From DQ towards DQG, one inequality at a time: triplet BC⁺ at 2.6 Å, (6e, 8o)

The bond is stretched from 1.52 to 2.6 Å. H is the Coulomb Hamiltonian of 6 electrons in the 8 natural orbitals of a ³B₁ CASSCF/def2-TZVP solution, with 2 inner orbitals (2 a₁) kept full. This finite model is defined by its integrals in double precision, and its lower bounds say nothing about the continuum.

Orbitals (C2v labels; main atomic weights):
1 (a₁): C 2sσ
2 (a₁): B 2sσ
3 (b₁): C 2pπ
4 (a₁): σ; C 2p 80%, B 2p 16%
5 (b₂), 6 (b₁): B 2pπ
7 (a₁): σ*; B 2p 78%, C 2p 16%
8 (b₂): C 2pπ

The determinant Φ with occupations |22110000⟩ and unpaired spins up lies at −61.9384 hartree. E is H's lowest triplet eigenvalue, in millihartree (mEh) from there, and −E will be called the correlation energy. Starting from the DQ lower bound, how much does each short violated inequality of type G buy?

Energy bounds are rounded outwards (lower ones down, upper ones up). The gaps and percentages that follow come from the printed numbers.

⟨H⟩ is linear in the one- and two-electron density matrices (the moments), so its minimum under conditions that every state obeys is a lower bound, here certified in interval arithmetic. The minimizing moments are called the optimum. With annihilators a, occupations n = a†a and their total N, ⟨B†B⟩ ≥ 0 for any linear combination B of monomials aa (D), a†a† (Q) or a†a (G). With S_z = S = 1, the sum rules are ⟨X(N↑ − 4)⟩ = ⟨X(N↓ − 2)⟩ = ⟨XS₊⟩ = 0 for X = 1 or a†a.

Full CI (384 ³B₁ functions) gives a state Ψ with the leading weights |22110000⟩ 0.887, |20112000⟩ 0.027, |20110200⟩ 0.026, |02110002⟩ 0.017, |20110020⟩ 0.014, |21110010⟩ 0.0092 and occupations 1.952, 1.837, 1.000, 0.998, 0.061, 0.060, 0.047, 0.046. Another triplet lies only about 15 mEh higher, so an optimum may resemble a mixture of states more than Ψ. Ψ proves E ≤ −81.69 and is numerically exact, so a lower bound's gap to that is its own slack. DQ gives E ≥ −1252.0, a gap of 1433% of the correlation energy, and DQG gives E ≥ −96.89 (19%, in 0.9 s). Each step below finds a few monomials that expose a violation in the last optimum, imposes the condition on all their combinations (a small block of its matrix), and minimizes again. Progress is given as a share of the way from DQ to DQG. Moments are uncertified, and those of the DQ optimum include the occupations 0.967, 0.999, 0.572, 0.602, 0.716, 0.643, 0.614, 0.887.

Step 1. The optimum violates G on orbitals 5 [B 2pπ] and 8 [C 2pπ]. For B = a†₈↑a₅↑, B†B = n₅↑(1−n₈↑) = n₅↑ − n₅↑n₈↑ has the mean 0.030 in Ψ, but −1.000 in that optimum. Then E ≥ −1237.8, up by 14.2, and 1.2% of the way.

Step 2. The optimum violates G on orbitals 4 [σ] and 7 [σ*]. For B = a†₄↑a₇↑, B†B = (1−n₄↑)n₇↑ = n₇↑ − n₄↑n₇↑ has the mean 0.008 in Ψ, but −0.915 in that optimum. Then E ≥ −1232.1, up by 5.7, and 1.7% of the way.

Step 3. The optimum violates G on orbitals 3 [C 2pπ] and 6 [B 2pπ]. For B = a†₃↑a₆↑, B†B = (1−n₃↑)n₆↑ = n₆↑ − n₃↑n₆↑ has the mean 0.001 in Ψ, but −0.896 in that optimum. Then E ≥ −1228.3, up by 3.8, and 2.1% of the way.

Step 4. The optimum violates G on orbitals 5 [B 2pπ] and 8 [C 2pπ]. For B = a†₈↑a₅↓, B†B = n₅↓(1−n₈↑) = n₅↓ − n₅↓n₈↑ has the mean 0.029 in Ψ, but −0.601 in that optimum. Then E ≥ −1223.7, up by 4.6, and 2.4% of the way.

Step 5. The optimum violates G on orbitals 3 [C 2pπ], 5, 6 [B 2pπ] and 8 [C 2pπ]. Take B₁ = a†₈↑a₅↑ and B₂ = a†₃↑a₆↑.
rounded mean of | Ψ | after step 4
B₁†B₁ = n₅↑(1−n₈↑) = n₅↑ − n₅↑n₈↑ | 0.030 | 0.000
B₂†B₂ = (1−n₃↑)n₆↑ = n₆↑ − n₃↑n₆↑ | 0.001 | 0.000
B₁†B₂ = a†₅↑a₈↑a†₃↑a₆↑ = a†₃↑a†₅↑a₈↑a₆↑ | 0.000 | 0.742
In the last column B₁ has a mean square of about zero, which by Cauchy–Schwarz leaves no room for such a cross term. For B = B₁ − B₂, ⟨B†B⟩ = 0.000 + 0.000 − 2×0.742 = −1.484, against 0.031 in Ψ. Then E ≥ −1223.4, up by 0.3, and 2.5% of the way.

Step 6. The optimum violates G on orbitals 5 [B 2pπ] and 8 [C 2pπ]. For B = a†₅↑a₈↓, B†B = (1−n₅↑)n₈↓ = n₈↓ − n₅↑n₈↓ has the mean 0.022 in Ψ, but −0.533 in that optimum. Then E ≥ −1221.5, up by 1.9, and 2.6% of the way.

Step 7. The optimum violates G on orbitals 1 [C 2sσ], 2 [B 2sσ], 4 [σ] and 7 [σ*]. Take B₁ = a†₄↑a₂↑ and B₂ = a†₁↑a₇↑.
rounded mean of | Ψ | after step 6
B₁†B₁ = n₂↑(1−n₄↑) = n₂↑ − n₂↑n₄↑ | 0.014 | 0.073
B₂†B₂ = (1−n₁↑)n₇↑ = n₇↑ − n₁↑n₇↑ | 0.002 | 0.062
B₁†B₂ = a†₂↑a₄↑a†₁↑a₇↑ = −a†₁↑a†₂↑a₇↑a₄↑ | 0.000 | −0.591
In the last column the cross term's size exceeds the Cauchy–Schwarz limit √(0.073×0.062) = 0.067. For B = B₁ + B₂, ⟨B†B⟩ = 0.073 + 0.062 − 2×0.591 = −1.047, against 0.016 in Ψ. Then E ≥ −1216.4, up by 5.1, and 3.1% of the way.

Step 8. The optimum violates G on orbitals 3 [C 2pπ] and 6 [B 2pπ]. For B = a†₃↑a₆↓, B†B = (1−n₃↑)n₆↓ = n₆↓ − n₃↑n₆↓ has the rounded mean 0.000 in Ψ, but −0.397 in that optimum. Then E ≥ −1213.7, up by 2.7, and 3.3% of the way.

Step 9. The optimum violates G on orbitals 1 [C 2sσ], 2 [B 2sσ], 5 [B 2pπ] and 8 [C 2pπ]. Take B₁ = a†₂↑a₁↓ and B₂ = a†₅↑a₈↓.
rounded mean of | Ψ | after step 8
B₁†B₁ = n₁↓(1−n₂↑) = n₁↓ − n₁↓n₂↑ | 0.072 | 0.013
B₂†B₂ = (1−n₅↑)n₈↓ = n₈↓ − n₅↑n₈↓ | 0.022 | 0.000
B₁†B₂ = a†₁↓a₂↑a†₅↑a₈↓ = a†₁↓a†₅↑a₈↓a₂↑ | −0.002 | 0.456
In the last column B₂ has a mean square of about zero, which by Cauchy–Schwarz leaves no room for such a cross term. For B = B₁ − B₂, ⟨B†B⟩ = 0.013 + 0.000 − 2×0.456 = −0.899, against 0.098 in Ψ. Then E ≥ −1210.8, up by 2.9, and 3.6% of the way.

Step 10. The optimum violates G on orbitals 1 [C 2sσ], 2 [B 2sσ], 5 [B 2pπ] and 8 [C 2pπ]. Take B₁ = a†₂↑a₈↓ and B₂ = a†₅↑a₁↓.
rounded mean of | Ψ | after step 9
B₁†B₁ = (1−n₂↑)n₈↓ = n₈↓ − n₂↑n₈↓ | 0.003 | 0.071
B₂†B₂ = n₁↓(1−n₅↑) = n₁↓ − n₁↓n₅↑ | 0.945 | −0.049
B₁†B₂ = a†₈↓a₂↑a†₅↑a₁↓ = a†₅↑a†₈↓a₂↑a₁↓ | 0.000 | 0.429
The last column's −0.049 for B₂ is already impossible, and the cross term makes it worse. For B = B₁ − B₂, ⟨B†B⟩ = 0.071 − 0.049 − 2×0.429 = −0.836, against 0.948 in Ψ. Then E ≥ −1205.9, up by 4.9, and 4.0% of the way.

Some later steps, taken in the same way:
step | type | the block's lowest eigenvalue | E ≥ | of the way | gap over −E
15 | G | −0.38 | −1193.8 | 5.0% | 1361%
20 | G | −0.24 | −1183.2 | 6.0% | 1348%
30 | G | −0.13 | −1177.0 | 6.5% | 1341%
40 | G | −0.16 | −1157.7 | 8.2% | 1317%

At step 10, withdrawing the block of step 1, 2, 3, 4, 5, 6, 7, 8, 9 or 10 would cost under 0.1, 0.1, under 0.1, 3.7, 0.2, under 0.1, 5.0, 2.6, 3.5 or 4.9 mEh. After step 40, the whole matrix still has an eigenvalue of −1.8 in G.